Boundary terms in a cluster bound for the pair-hopping model on the square lattice at n = 3/4

Spin-½ electrons move on an infinite two-dimensional lattice. The bond vectors, in the lattice basis, are (1,0), (0,1). Each site has four bonds.

  H = Σ_bonds [−t T_ij − W P_ij],

with T_ij = Σ_σ (c†_iσ c_jσ + h.c.), n_i = n_i↑ + n_i↓ and P_ij = c†_i↑ c†_i↓ c_j↓ c_j↑ + h.c. Here t = 1 and W = −2. There are n = 3/4 electrons per site, and e is the ground-state energy per site.

Take the cluster 00 01 02 10 11 12, with sites numbered 1 to 6 in that order. Sites are named by position, so 10 is the site at (1,0). Which equalities between the means of equivalent operators raise its lower bound on e most, starting from equal weights?

Bounds are rounded outwards (lower ones down, upper ones up). Gaps and percentages come from the printed numbers.

Averaging a ground state over the lattice's symmetries keeps its energy and gives equivalent terms equal means. So if a cluster operator h has the same total coefficient, for each type of term, as one cell of H − μ Σ n_i, then e − 0.75μ = ⟨h⟩, which is at least the lowest level λ of h over all sectors of particle number and Sᶻ. Each bound has its own best μ, and a cluster's means refer to a mixture of the lowest states of h with the right density. The cluster has the bonds 12 14 23 25 36 45 56. Equal weights give
  h = −(2/7)(T_12 + T_14 + T_23 + T_25 + T_36 + T_45 + T_56) + (4/7)(P_12 + P_14 + P_23 + P_25 + P_36 + P_45 + P_56) − μ[(1/6)(n_1 + n_2 + n_3 + n_4 + n_5 + n_6)],
and e ≥ −2.3484 at μ ≈ −1.10. The largest sector has 400 states. Some of the means that should agree are (uncertified)
  P_12 −0.574, P_14 −0.594, P_25 −0.540;
  n_1 0.709, n_2 0.832.

Upper bounds come from trial states. Uncorrelated sites, filled at random, have energy 0. A Hartree–Fock state with no appreciable local spins and about equal densities on all sites gives e ≤ −1.2546. Separate strips holding 7/8 of the bonds, in matrix-product states of bond dimension 120, give e ≤ −1.8398. A gap is the distance from a lower bound to −1.8398, relative to the energy 1.8398 gained over the uncorrelated sites.

If operators F and G are equivalent in the lattice, a multiple of F − G may be added to h, and the best one forces ⟨F⟩ = ⟨G⟩. Below, operators are averaged over the permutations generated by (1 3)(4 6) and (1 4)(2 5)(3 6). We write d_i = n_i↑ n_i↓, Y_ij = Σ_σ (c†_iσ c_jσ + h.c.)(n_i,−σ − n_j,−σ)² and R_kij = c†_k↑ c†_k↓ (c_i↓ c_j↑ + c_j↓ c_i↑) + h.c. For the five types of operator whose means disagree most, among simple ones on up to three orbitals, imposing just the most violated relation gives
  n_2 n_5 − n_1 n_4, with mean 0.309: e ≥ −2.3239;
  n_2 d_5 − n_1 d_4, with mean 0.154: e ≥ −2.3242;
  n_2 − n_1, with mean 0.123: e ≥ −2.3424;
  d_2 d_5 − d_1 d_4, with mean 0.077: e ≥ −2.3247;
  d_2 − d_1, with mean 0.061: e ≥ −2.3427.
Each step below makes such trials and keeps the best, reoptimizing all coefficients. An arrow is a translation, and ~ another symmetry.
step | F | G | their sites | ⟨F⟩, ⟨G⟩ before | both after | lower bound | its rise as a share of the starting gap
1 | n_2 n_5 | n_1 n_4 | 01 11 → 00 10 | 0.480, 0.171 | 0.254 | −2.3239 | 4.8%
2 | P_25 | P_14 | 01 11 → 00 10 | −0.543, −0.616 | −0.586 | −2.3187 | 1.0%
3 | n_2 | n_1 | 01 → 00 | 0.762, 0.744 | 0.750 | −2.3141 | 0.9%
4 | n_1 d_2 | n_1 d_4 | 00 01 ~ 00 10 | 0.151, 0.124 | 0.140 | −2.3115 | 0.5%
5 | T_14 | T_25 | 00 10 → 01 11 | 0.061, 0.036 | 0.042 | −2.3097 | 0.4%
6 | Y_25 | Y_14 | 01 11 → 00 10 | 0.029, 0.015 | 0.026 | −2.3091 | 0.1%
7 | R_215 | R_124 | 01 00 11 ~ 00 01 10 | 0.015, 0.001 | 0.008 | −2.3089 | 0.04%
8 | T_14 | T_12 | 00 10 ~ 00 01 | 0.033, 0.029 | 0.030 | −2.3088 | 0.02%

At step 3 the largest mismatch, 0.038 between n_1 n_2 and n_2 n_5, would have gained 0.0012, against 0.0046 for the one kept. Steps 1, 4, 6 and 7 bring in operators that h did not contain. Rounded to three decimals, the final certificate, at μ = −1.166, adds to h
  −0.239(n_2 n_5 − n_1 n_4) + 0.867(P_25 − P_14) + 0.74(n_2 − n_1) + 0.191(n_1 d_2 − n_1 d_4) + 0.155(T_14 − T_25) + 0.059(Y_25 − Y_14) + 0.034(R_215 − R_124) + 0.055(T_14 − T_12).
With 0, 1, 2, … electrons the lowest levels are about 0.00, −0.47, −1.05, −1.25, −1.434, −1.434, −1.434, −1.18, −0.98, −0.40, 0.06, 1.34, 2.33. The proved minimum gives e ≥ −1.4345 − 1.166 × 0.75 = −2.3090. A separate certificate, not shown, has less rounded coefficients, and its own minimum over all particle numbers gives −2.3088.

Optimizing the weights of H's terms imposes 5 relations and gives −2.3112. Whole families, with S_i the spin at i, X_ij = Σ_σ (c†_iσ c_jσ + h.c.) n_i,−σ and S_ij = ½ c†_i σ c_j + h.c. (σ being the Pauli matrices), add to that:
family | more relations | lower bound | share of that gap closed
+ n_i n_j | 2 | −2.3097 | 0.3%
+ n_i d_j | 4 | −2.3097 | 0.3%
+ d_i d_j | 2 | −2.3108 | 0.1%
+ d_k T_ij | 4 | −2.3109 | 0.1%
+ the families on up to two orbitals together | 17 | −2.3074 | 0.8%
+ the families on up to three orbitals together | 42 | −2.3025 | 1.8%
The single families' largest mismatches at the optimized weights are n_1 n_4 0.300 against n_2 n_5 0.282; n_1 d_4 0.146 against n_2 d_5 0.138; d_1 d_4 0.072 against d_2 d_5 0.068; d_2 T_15 0.004 against d_1 T_24 0.002.
The families Y_ij, n_k T_ij, d_i, R_kij, X_ij, d_k S_i·S_j, S_k·S_ij, n_k S_i·S_j, S_i·S_j and n_k n_i n_j, with 30 relations in all, gain next to nothing alone and have no row. The last row took 4 s from a warm start, and the eight chosen relations reach 86% of its gain over their starting point.

The gap 0.4627 of the best bound splits among the terms of H by the difference of their uncertified means:
term | coefficient per site | mean in the bound | in the best trial state | part of the gap
T_ij | −2 | 0.0268 | 0.0127 | 0.0282
P_ij | 4 | −0.5622 | −0.4536 | 0.4344
These approximate parts add up to 0.4626.

Result: −2.3025 ≤ e ≤ −1.8398, a gap of 25%. The lower bound comes from adding the families on up to three orbitals together, by a separate certificate that is not shown. The best mean-field energy found, −1.2546, is too high by 0.5852 to 1.0479.